²⁴Mg in Elliott's model with spin–orbit coupling: Casimir bounds

²⁴Mg is modelled as four protons and four neutrons in the sd shell, a finite basis of six oscillator orbitals, outside ¹⁶O. In MeV,
H = −0.05 Q·Q − 0.5 Σl·s,
where Q = Σ √(16π/5) r²Y₂ is Elliott's quadrupole operator within the shell (oscillator length 1), and Σl·s is the spin–orbit coupling. Bound the ground-state energy E.

Bounds are rounded outwards (lower ones down, upper ones up). Gaps come from the printed numbers.

E is at least the sum of the terms' separate minima, which group theory bounds. Q·Q = 4C − 3L(L + 1) ≤ 4C, with the SU(3) Casimir C = λ² + μ² + λμ + 3λ + 3μ. The orbital symmetry is a Young diagram of 8 boxes, with at most four columns (for the four spin–isospin states). Its greatest C comes from giving its rows to orbitals (n_z, n_x, n_y) in an extreme order, with λ = Σ(n_z − n_x) and μ = Σ(n_x − n_y). For [4 4],
4·(2,0,0) + 4·(1,1,0) = (12, 4, 0), so (λ, μ) = (8, 4) and C = 148.
The best eight of the 13 diagrams are:
diagram | quanta | (λ, μ) | C | −0.2 C
[4 4] | (12, 4, 0) | (8, 4) | 148 | −29.6
[4 3 1] | 4·(2,0,0) + 3·(1,1,0) + (1,0,1) = (12, 3, 1) | (9, 2) | 136 | −27.2
[4 2 2] | 4·(2,0,0) + 2·(1,1,0) + 2·(1,0,1) = (12, 2, 2) | (10, 0) | 130 | −26
[4 2 1 1] | 4·(2,0,0) + 2·(1,1,0) + (1,0,1) + (0,2,0) = (11, 4, 1) | (7, 3) | 109 | −21.8
[3 3 2] | 3·(2,0,0) + 3·(1,1,0) + 2·(1,0,1) = (11, 3, 2) | (8, 1) | 100 | −20
[3 3 1 1] | 3·(2,0,0) + 3·(1,1,0) + (1,0,1) + (0,2,0) = (10, 5, 1) | (5, 4) | 88 | −17.6
[4 1 1 1 1] | 4·(2,0,0) + (1,1,0) + (1,0,1) + (0,2,0) + (0,1,1) = (10, 4, 2) | (6, 2) | 76 | −15.2
[3 2 2 1] | 3·(2,0,0) + 2·(1,1,0) + 2·(1,0,1) + (0,2,0) = (10, 4, 2) | (6, 2) | 76 | −15.2

Next, l·s is 1 in d5/2, 0 in s1/2 and −3/2 in d3/2. Filling in that order with protons and with neutrons, Σl·s ≤ 2·[4·1] = 8. Together, E ≥ −29.6 − 0.5·8 = −33.6 MeV.

The density-matrix conditions DQG (⟨O†O⟩ ≥ 0 for O quadratic in the nucleon operators) and T1, T2 (⟨O†O + OO†⟩ ≥ 0 for cubic O) treat the terms together. The caps Q·Q ≤ 592 and Σl·s ≤ 8 can be added to them. Gaps to the best upper bound are shares of the quadrupole energy's cap, 29.6 MeV, and the relaxations' means are uncertified.
method | bound | gap | ⟨Q·Q⟩ | ⟨Σl·s⟩ | time
separate minima | ≥ −33.60 | 12% | – | – | –
DQG | ≥ −37.04 | 24% | 729.35 | 1.14 | 90 ms
DQG, caps | ≥ −32.30 | 7.9% | 592.00 | 5.38 | 0.1 s
DQG, T1, T2 | ≥ −32.02 | 6.9% | 636.23 | 0.41 | 0.7 s
DQG, T1, T2, caps | ≥ −31.17 | 4.1% | 592.00 | 3.12 | 0.7 s
Hartree–Fock | ≤ −26.46 | – | 513.66 | 1.56 | 90 ms
diagonalization | ≤ −29.97 | – | 584.18 | 1.53 | 1 s

The DQG optimum exceeds Q·Q's cap by 137.35. Adding one cap alone raises its bound to −32.30 for Q·Q, and the other changes nothing to these digits. With T1 and T2, the optimum exceeds Q·Q's cap by 44.23. In the best trial state, the terms fall short of their caps by 0.05·(592 − 584.18) ≈ 0.39 MeV (Q·Q) and 0.5·(8 − 1.53) ≈ 3.24 MeV (Σl·s). In all, −31.17 ≤ E ≤ −29.97 MeV, with the lower bound from the row for DQG, T1, T2 and caps, whose own certificate isn't printed. Since no other term can pass its cap, the ground state has ⟨Q·Q⟩ ≥ (29.97 − 0.5·8)/0.05 ≥ 519.